Density-matrix bounds for the metaphosphate ion (PO₃⁻) as the P–O1 bond stretches, (8e, 8o)

The model geometry is planar D3h, with these bond lengths in Å: each P–O 1.50. From there P–O1 is set to r = 1.3, 1.5, 1.8, 2.2, 2.6, 3 and 3.8 Å, the pieces moving rigidly. At each point H is the Coulomb Hamiltonian of 8 electrons in the 8 natural orbitals of a ¹A₁ CASSCF/cc-pVDZ solution, with 16 inner orbitals (8 a₁, 3 b₁, 5 b₂) kept full. This finite model is defined by its integrals in double precision, and its lower bounds say nothing about the continuum.

Orbitals at 1.5 Å (C2v labels; main atomic weights; outer means beyond the valence shells):
1 (a₁): σ(P–O); P 3s 39%, O2/O3 2p 36%
2 (a₁): σ(P–O1); O1 2p 46%, O2/O3 2p 25%
3 (a₂): nonbonding π; O2/O3 2p 97%
4 (b₂): σ(P–O2, P–O3); O2/O3 2p 81%, P 3p 12%
5 (a₁): σ*(P–O); P 3s 44%, O2/O3 2p 28%
6 (b₁): π*(P–O); P 3p 52%, O2/O3 2p 26%, non-valence 16%
7 (a₁): σ*(P–O1); P 3p 44%, O1 2p 15%, non-valence 22%
8 (b₂): partly outer

E(r) is H's lowest singlet eigenvalue, in millihartree (mEh) from −565.406 hartree. The correlation energy will mean its depth below the restricted Hartree–Fock solution of H that is reached from Φ, the closed-shell determinant of these orbitals with most weight in that state. How do the lower bounds hold up along this path, and do MP2 or coupled cluster fall below them?

Energy bounds are rounded outwards (lower ones down, upper ones up), and MP2, CCSD and CCSD(T) energies towards E. The bounds' gaps, and the percentages that follow, come from the printed numbers.

⟨H⟩ is linear in the one- and two-electron density matrices (the moments), so its minimum under conditions that every state obeys is a lower bound, here certified in interval arithmetic. The minimizing moments are called the optimum. With annihilators a, occupations n = a†a and their total N, ⟨B†B⟩ ≥ 0 for any linear combination B of monomials aa (D), a†a† (Q) or a†a (G). For aaa (T1) or a†aa (T2), the three-electron terms cancel in ⟨B†B + BB†⟩ ≥ 0. The moments are spin-invariant, and obey the sum rules ⟨X(N − 8)⟩ = ⟨XS_z⟩ = 0 for X = 1 or a†a.

Full CI gives the trial state Ψ (¹A₁), which is numerically exact, so the gaps below are the lower bounds' own slack.
r | natural occupations | weight of Φ | correlation energy | E ≤
1.3 Å | 1.99 1.99 1.98 1.97 0.03 0.02 0.01 0.01 | 0.97 | 73.4 | −16.424
1.5 Å | 1.99 1.98 1.97 1.97 0.03 0.03 0.01 0.01 | 0.96 | 80.5 | −80.985
1.8 Å | 1.99 1.97 1.97 1.94 0.06 0.03 0.02 0.01 | 0.94 | 97.4 | −32.276
2.2 Å | 1.99 1.98 1.96 1.86 0.14 0.04 0.02 0.02 | 0.89 | 115 | 45.433
2.6 Å | 1.99 1.98 1.96 1.81 0.19 0.04 0.02 0.01 | 0.87 | 116 | 97.827
3 Å | 1.98 1.97 1.96 1.78 0.22 0.04 0.02 0.01 | 0.85 | 111 | 133.385
3.8 Å | 1.98 1.96 1.95 1.29 0.73 0.05 0.03 0.01 | 0.60 | 148 | 171.141

Lower bounds, with each gap as a share of the correlation energy:
r | DQ | DQG | DQG+T1 | DQG+T1+T2
1.3 Å | −187.9 (234%) | −20.86 (6.0%) | −17.760 (1.8%) | −16.582 (0.22%)
1.5 Å | −272.6 (238%) | −86.37 (6.7%) | −82.614 (2.0%) | −81.178 (0.24%)
1.8 Å | −270 (244%) | −40.09 (8.0%) | −34.69 (2.5%) | −32.556 (0.29%)
2.2 Å | −233 (242%) | 35.51 (8.6%) | 42.04 (3.0%) | 45.039 (0.34%)
2.6 Å | −189 (247%) | 85.97 (10%) | 93.49 (3.7%) | 97.319 (0.44%)
3 Å | −167 (271%) | 120.10 (12%) | 128.41 (4.5%) | 132.801 (0.53%)
3.8 Å | −189 (243%) | 155.31 (11%) | 164.19 (4.7%) | 170.283 (0.58%)
mean seconds | 0.05 | 0.09 | 0.2 | 1.3

Next is the DQG optimum, uncertified. An eigenvalue is the least value of a condition's mean square over B with coefficients of norm 1 (– if above −10⁻⁵).
r | DQG gap | largest difference from Ψ's occupations | T1 eigenvalue | T2 eigenvalue | gap closed by T1
1.3 Å | 4.436 | 0.0031 | −0.0033 | −0.0043 | 70%
1.5 Å | 5.385 | 0.0040 | −0.0038 | −0.0049 | 70%
1.8 Å | 7.814 | 0.0059 | −0.0048 | −0.0074 | 69%
2.2 Å | 9.923 | 0.0076 | −0.0062 | −0.0091 | 66%
2.6 Å | 11.857 | 0.011 | −0.0088 | −0.012 | 63%
3 Å | 13.285 | 0.013 | −0.010 | −0.015 | 63%
3.8 Å | 15.831 | 0.016 | −0.012 | −0.016 | 56%

At 1.5 Å, Ψ has the leading weights |22220000⟩ 0.960, |22111100⟩ 0.0095, |22020200⟩ 0.0065 (digits are occupations of that point's natural orbitals, in order). The DQG optimum violates T1, for example on orbitals 3 [nonbonding π], 4 [σ(P–O2, P–O3)] and 6 [π*(P–O)]. For B = a₆↑a₄↑a₃↑ (braces are anticommutators), {B†, B} = n₃↑n₄↑n₆↑ + (1−n₃↑)(1−n₄↑)(1−n₆↑) = 1 − n₃↑ − n₄↑ − n₆↑ + n₃↑n₄↑ + n₃↑n₆↑ + n₄↑n₆↑ has the mean 0.0002 in Ψ, but −0.0012 in that optimum. Alone, this inequality gives E ≥ −86.20, closing 3.2% of the gap.

That optimum also violates T2, for example on orbitals 3 [nonbonding π], 5 [σ*(P–O)] and 6 [π*(P–O)]. For B = a†₅↑a₆↑a₃↑, {B†, B} = n₃↑(1−n₅↑)n₆↑ + (1−n₃↑)n₅↑(1−n₆↑) = n₅↑ − n₃↑n₅↑ + n₃↑n₆↑ − n₅↑n₆↑ has the mean 0.0005 in Ψ, but −0.0012 in that optimum. Alone, this inequality gives E ≥ −86.23, closing 2.6% of the gap.

At 3.8 Å, where the DQG gap is largest in mEh, Ψ has the leading weights |22220000⟩ 0.605, |22202000⟩ 0.335, |21121100⟩ 0.0082. The DQG optimum violates T1, for example on orbitals 3 [nonbonding π], 4 [mixed], 5 [σ*(P–O1)] and 6 [π*(P–O2, P–O3)]. Take B₁ = a₆↑a₄↑a₃↑ and B₂ = a₆↑a₅↑a₃↑.
rounded mean of | Ψ | DQG
{B₁†, B₁} = n₃↑n₄↑n₆↑ + (1−n₃↑)(1−n₄↑)(1−n₆↑) = 1 − n₃↑ − n₄↑ − n₆↑ + n₃↑n₄↑ + n₃↑n₆↑ + n₄↑n₆↑ | 0.001 | 0.001
{B₂†, B₂} = n₃↑n₅↑n₆↑ + (1−n₃↑)(1−n₅↑)(1−n₆↑) | 0.000 | 0.000
{B₁†, B₂} = [n₃↑n₆↑ − (1−n₃↑)(1−n₆↑)]a†₄↑a₅↑ = −(1 − n₃↑ − n₆↑)a†₄↑a₅↑ | 0.000 | 0.005
In the last column B₂ has a mean square of about zero, which by Cauchy–Schwarz leaves no room for such a cross term. For B = B₁ − B₂, ⟨B†B + BB†⟩ = 0.001 + 0.000 − 2×0.005 = −0.009, against 0.001 in Ψ. Alone, this 2×2 block gives E ≥ 155.89, closing 3.7% of the gap.

That optimum also violates T2, for example on orbitals 3 [nonbonding π], 4 [mixed], 5 [σ*(P–O1)] and 6 [π*(P–O2, P–O3)]. Take B₁ = a†₅↓a₆↑a₃↑ and B₂ = a†₄↓a₆↑a₃↑.
rounded mean of | Ψ | DQG
{B₁†, B₁} = n₃↑(1−n₅↓)n₆↑ + (1−n₃↑)n₅↓(1−n₆↑) = n₅↓ − n₃↑n₅↓ + n₃↑n₆↑ − n₅↓n₆↑ | 0.001 | 0.000
{B₂†, B₂} = n₃↑(1−n₄↓)n₆↑ + (1−n₃↑)n₄↓(1−n₆↑) | 0.001 | 0.000
{B₁†, B₂} = −[n₃↑n₆↑ − (1−n₃↑)(1−n₆↑)]a†₄↓a₅↓ = (1 − n₃↑ − n₆↑)a†₄↓a₅↓ | 0.000 | 0.004
In the last column B₁ has a mean square of about zero, which by Cauchy–Schwarz leaves no room for such a cross term. For B = B₁ − B₂, ⟨B†B + BB†⟩ = 0.000 + 0.000 − 2×0.004 = −0.008, against 0.002 in Ψ. Alone, this 2×2 block gives E ≥ 155.75, closing 2.8% of the gap.

MP2, CCSD (iterated from the CISD amplitudes) and CCSD(T) are floating-point values for the same H, on the restricted Hartree–Fock solution that Φ relaxes to. A value below a lower bound is marked with the first rung that shows it. A ? means that the printed bounds do not decide. Unmarked values lie above E.
r | HOMO–LUMO gap (hartree) | MP2 | CCSD | CCSD(T)
1.3 Å | 0.90 | −1.4 | −15.93 | −16.262
1.5 Å | 0.86 | −63.8 | −80.42 | −80.792
1.8 Å | 0.76 | −8.5 | −31.37 | −31.99
2.2 Å | 0.54 | 77.4 | 47.34 | 45.89
2.6 Å | 0.42 | 131.3 | 100.9 | 98.20
3 Å | 0.34 | 165.0 | 137.1 | 133.357 ?
3.8 Å | 0.19 | 233.5 | 183.0 | 139.0 < DQG
CCSD(T) is below this H's exact energy at 3.8 Å, by at least 170.283 − 139.0 = 31.283 mEh (21% of the correlation energy).

One point's lower bound and another's upper bound enclose E(3.8 Å) − E(1.5 Å), which the trial energies put at 252.126.
conditions | at least | at most | width over that
DQG | 155.31 − (−80.985) = 236.295 | 171.141 − (−86.37) = 257.511 | 8.4%
DQG+T1 | 164.19 − (−80.985) = 245.175 | 171.141 − (−82.614) = 253.755 | 3.4%
DQG+T1+T2 | 170.283 − (−80.985) = 251.268 | 171.141 − (−81.178) = 252.319 | 0.42%
DQG proves that 1.5 Å is the lowest of these points in this orbital space, whereas DQ cannot rule out 1.3 Å, 1.8 Å, 2.2 Å, 2.6 Å, 3 Å or 3.8 Å.